Charge transfer with three strictly correlated electrons on 9 sites of a honeycomb lattice

A finite lattice model has three electrons, at most one per site. Along two unit vectors at 60°, the sites are A (1,0), B (3,0), C (4,0), D (1,1), E (2,1), F (0,2), G (2,2), H (0,3), J (1,3):

  A   B C
   D E
  F   G
   H J

The screened pair energy 200 exp(−r/3)/r is rounded to w = 143, 65, 51, 31, 25, 18, 17 at squared distances r² = 1, 3, 4, 7, 9, 12, 13. For 0 ≤ x ≤ 0.5 the mean occupations are ρ = A 0.1 + x, B 0.15, C 0.1 + x, D 0.2, E 0.25, F 0.25, G 0.45, H 0.5 − x, J 1 − x. A plan is a mixture of configurations (lists of occupied sites) with these means, and V(x) is the least mean repulsion of any plan.

The pair energies are
   B   C   D   E   F   G   H   J
A 51  25 143  65  65  31  31  25
B    143  65 143  31  65  25  31
C         31  65  18  51  17  25
D            143 143  65  65  51
E                 65 143  51  65
F                     51 143  65
G                         65 143
H                            143

Lower bounds. For a potential u on the sites, let c be the least of repulsion minus summed u over the 84 configurations. Averaging over a plan gives V(x) ≥ c + Σ u_i ρ_i(x), a line of slope u_A + u_C − u_H − u_J. Each u below is optimal at the stated x, and a configuration that attains c is in brackets.
1. At x = 0, u = (14, 14, 0, 74, 74, 74, 152, 152, 224) has c = 127 − 318 = −191 (AGH) and Σuρ = 423.7 − 362x, so V ≥ 232.7 − 362x.
2. At x = 0.5, u = (27, 27, 0, 59, 80, 40, 52, 12, 20) has c = 107 − 79 = 28 (ACG) and Σuρ = 97.95 − 5x, so V ≥ 125.95 − 5x.
3. Lines 1 and 2 cross at x ≈ 0.30, where u = (0, 27, 0, 47, 95, 40, 139, 47, 119) has c = 155 − 214 = −59 (AEJ) and Σuρ = 252.25 − 166x, so V ≥ 193.25 − 166x.
4. Lines 1 and 3 cross at x ≈ 0.20, where u = (0, 28, 6, 48, 96, 46, 146, 110, 182) has c = 127 − 256 = −129 (AGH) and Σuρ = 352.6 − 286x, so V ≥ 223.6 − 286x.
5. Lines 2 and 3 cross at x ≈ 0.42, where u = (0, 27, 0, 32, 80, 13, 124, 20, 92) has c = 107 − 124 = −17 (ACG) and Σuρ = 191.5 − 112x, so V ≥ 174.5 − 112x.
6. Lines 1 and 4 cross at x ≈ 0.12, where u = (0, 26, 6, 60, 86, 60, 158, 132, 204) has c = 127 − 290 = −163 (AGH) and Σuρ = 394.1 − 330x, so V ≥ 231.1 − 330x.
7. Lines 3 and 4 cross at x ≈ 0.25, where u = (0, 28, 6, 48, 96, 46, 146, 59, 131) has c = 127 − 205 = −78 (AGH) and Σuρ = 276.1 − 184x, so V ≥ 198.1 − 184x.
8. Lines 3 and 5 cross at x ≈ 0.35, where u = (0, 27, 0, 32, 80, 25, 124, 32, 104) has c = 75 − 104 = −29 (ACJ) and Σuρ = 212.5 − 136x, so V ≥ 183.5 − 136x.
9. Lines 2 and 5 cross at x ≈ 0.45, where u = (27, 27, 0, 59, 80, 40, 60, 20, 28) has c = 107 − 87 = 20 (ACG) and Σuρ = 113.55 − 21x, so V ≥ 133.55 − 21x.
10. Lines 4 and 6 cross at x ≈ 0.17, where u = (0, 26, 6, 60, 94, 60, 158, 124, 196) has c = 127 − 282 = −155 (AGH) and Σuρ = 384.1 − 314x, so V ≥ 229.1 − 314x.
11. Lines 3 and 7 cross at x ≈ 0.27, where u = (0, 28, 1, 48, 96, 41, 141, 49, 121) has c = 127 − 190 = −63 (AGH) and Σuρ = 257.1 − 169x, so V ≥ 194.1 − 169x.
12. Lines 4 and 10 cross at x ≈ 0.20, where u = (0, 28, 6, 60, 96, 58, 158, 122, 194) has c = 127 − 280 = −153 (AGH) and Σuρ = 381.4 − 310x, so V ≥ 228.4 − 310x.

Upper bounds. At both ends, and wherever the highest line changes, a plan attains it:
x = 0: 0.25 EHJ + 0.25 FGJ + 0.15 BHJ + 0.15 DGJ + 0.05 AGJ + 0.05 AHJ + 0.05 CDJ + 0.05 CHJ costs 0.25·259 + 0.25·259 + 0.15·199 + 0.15·259 + 0.05·199 + 0.05·199 + 0.05·107 + 0.05·185 = 232.7.
Lines 1 and 6, x = 1.6/32 = 0.05: 0.25 EHJ + 0.25 FGJ + 0.15 BHJ + 0.15 CDJ + 0.1 AGJ + 0.05 AGH + 0.05 DGJ costs 0.25·259 + 0.25·259 + 0.15·199 + 0.15·107 + 0.1·199 + 0.05·127 + 0.05·259 = 214.6.
Lines 6 and 10, x = 2/16 = 0.125: 0.25 EHJ + 0.175 AGJ + 0.15 BFJ + 0.15 CDJ + 0.1 FGJ + 0.075 CGH + 0.05 AGH + 0.05 DGJ costs 0.25·259 + 0.175·199 + 0.15·127 + 0.15·107 + 0.1·259 + 0.075·133 + 0.05·127 + 0.05·259 = 189.85.
Lines 10 and 12, x = 0.7/4 = 0.175: 0.225 AGJ + 0.15 BFJ + 0.15 CDJ + 0.15 EHJ + 0.125 CGH + 0.1 EFJ + 0.05 AGH + 0.05 DGJ costs 0.225·199 + 0.15·127 + 0.15·107 + 0.15·259 + 0.125·133 + 0.1·195 + 0.05·127 + 0.05·259 = 174.15.
Lines 12 and 4, x = 4.8/24 = 0.2: 0.25 AGJ + 0.2 CDJ + 0.15 EFJ + 0.1 BFJ + 0.1 CGH + 0.1 EHJ + 0.05 AGH + 0.05 BGH costs 0.25·199 + 0.2·107 + 0.15·195 + 0.1·127 + 0.1·133 + 0.1·259 + 0.05·127 + 0.05·155 = 166.4.
Lines 4 and 7, x = 25.5/102 = 0.25: 0.2 AGJ + 0.2 CDJ + 0.15 AGH + 0.15 EFJ + 0.1 BFJ + 0.1 CEJ + 0.05 BGH + 0.05 CGH costs 0.2·199 + 0.2·107 + 0.15·127 + 0.15·195 + 0.1·127 + 0.1·155 + 0.05·155 + 0.05·133 = 152.1.
Lines 7 and 11, x = 4/15: 0.2 CDJ + 11/60 AGH + 11/60 AGJ + 2/15 CEJ + 7/60 EFJ + 0.1 BFJ + 0.05 BGH + 1/30 CFG costs 0.2·107 + (11/60)·127 + (11/60)·199 + (2/15)·155 + (7/60)·195 + 0.1·127 + 0.05·155 + (1/30)·120 = 4471/30.
Lines 11 and 3, x = 0.85/3 = 17/60: 13/60 AGH + 0.2 CDJ + 1/6 AGJ + 1/6 CEJ + 0.1 BFJ + 1/12 EFJ + 0.05 BFG + 1/60 CFG costs (13/60)·127 + 0.2·107 + (1/6)·199 + (1/6)·155 + 0.1·127 + (1/12)·195 + 0.05·147 + (1/60)·120 = 8773/60.
Lines 3 and 8, x = 9.75/30 = 0.325: 0.2 CDJ + 0.175 AGH + 0.125 AEJ + 0.125 AGJ + 0.125 CEJ + 0.1 BFJ + 0.1 CFG + 0.05 BFG costs 0.2·107 + 0.175·127 + 0.125·155 + 0.125·199 + 0.125·155 + 0.1·127 + 0.1·120 + 0.05·147 = 139.3.
Lines 8 and 5, x = 9/24 = 0.375: 0.2 CDJ + 0.175 AEJ + 0.15 BFG + 0.125 AGH + 0.1 ACJ + 0.1 CFG + 0.075 AGJ + 0.075 CEJ costs 0.2·107 + 0.175·155 + 0.15·147 + 0.125·127 + 0.1·75 + 0.1·120 + 0.075·199 + 0.075·155 = 132.5.
Lines 5 and 9, x = 40.95/91 = 0.45: 0.25 AEJ + 0.2 CDJ + 0.15 ACG + 0.15 BFG + 0.1 ACJ + 0.1 CFG + 0.05 AGH costs 0.25·155 + 0.2·107 + 0.15·107 + 0.15·147 + 0.1·75 + 0.1·120 + 0.05·127 = 124.1.
Lines 9 and 2, x = 7.6/16 = 0.475: 0.225 AEJ + 0.2 ACG + 0.2 CDJ + 0.15 BFG + 0.1 ACJ + 0.075 CFG + 0.025 AEH + 0.025 AFG costs 0.225·155 + 0.2·107 + 0.2·107 + 0.15·147 + 0.1·75 + 0.075·120 + 0.025·147 + 0.025·147 = 123.575.
x = 0.5: 0.25 ACG + 0.2 AEJ + 0.2 CDJ + 0.15 BFG + 0.1 ACJ + 0.05 AFG + 0.05 CEF costs 0.25·107 + 0.2·155 + 0.2·107 + 0.15·147 + 0.1·75 + 0.05·147 + 0.05·148 = 123.45.
Mixing neighbouring plans attains it in between, so V is exact throughout. Its greatest sag below its end-to-end chord is 25.98, and relative to that the largest gap was 74% with 2 lines, 24% with 3, 15% with 4, 8.6% with 5, 2.8% with 6 to 9 and 0.33% with 10 or 11.

At a kink two potentials are optimal, so their difference stops a combination of counts n from fluctuating:
x | slope | in every optimal plan
0.05 | −362 → −330 | 13n(BE) + 10n(CG) − 3n(HJ) = 7, and also n(BCEG) = 1
0.125 | −330 → −314 | n(E) − n(HJ) = −1
0.175 | −314 → −310 | n(BE) − n(FHJ) = −1
0.2 | −310 → −286 | n(ABCE) = 1
0.25 | −286 → −184 | n(HJ) = 1
4/15 | −184 → −169 | 2n(HJ) + n(CFG) = 3
17/60 | −169 → −166 | n(A) − n(GHJ) = −1
0.325 | −166 → −136 | n(ABC) = 1
0.375 | −136 → −112 | n(FHJ) = 1
0.45 | −112 → −21 | 27n(ADF) − 64n(GJ) = −37
0.475 | −21 → −5 | n(GHJ) = 1
For any bias b between −286 and −184, V(x) − bx is least at x = 0.25.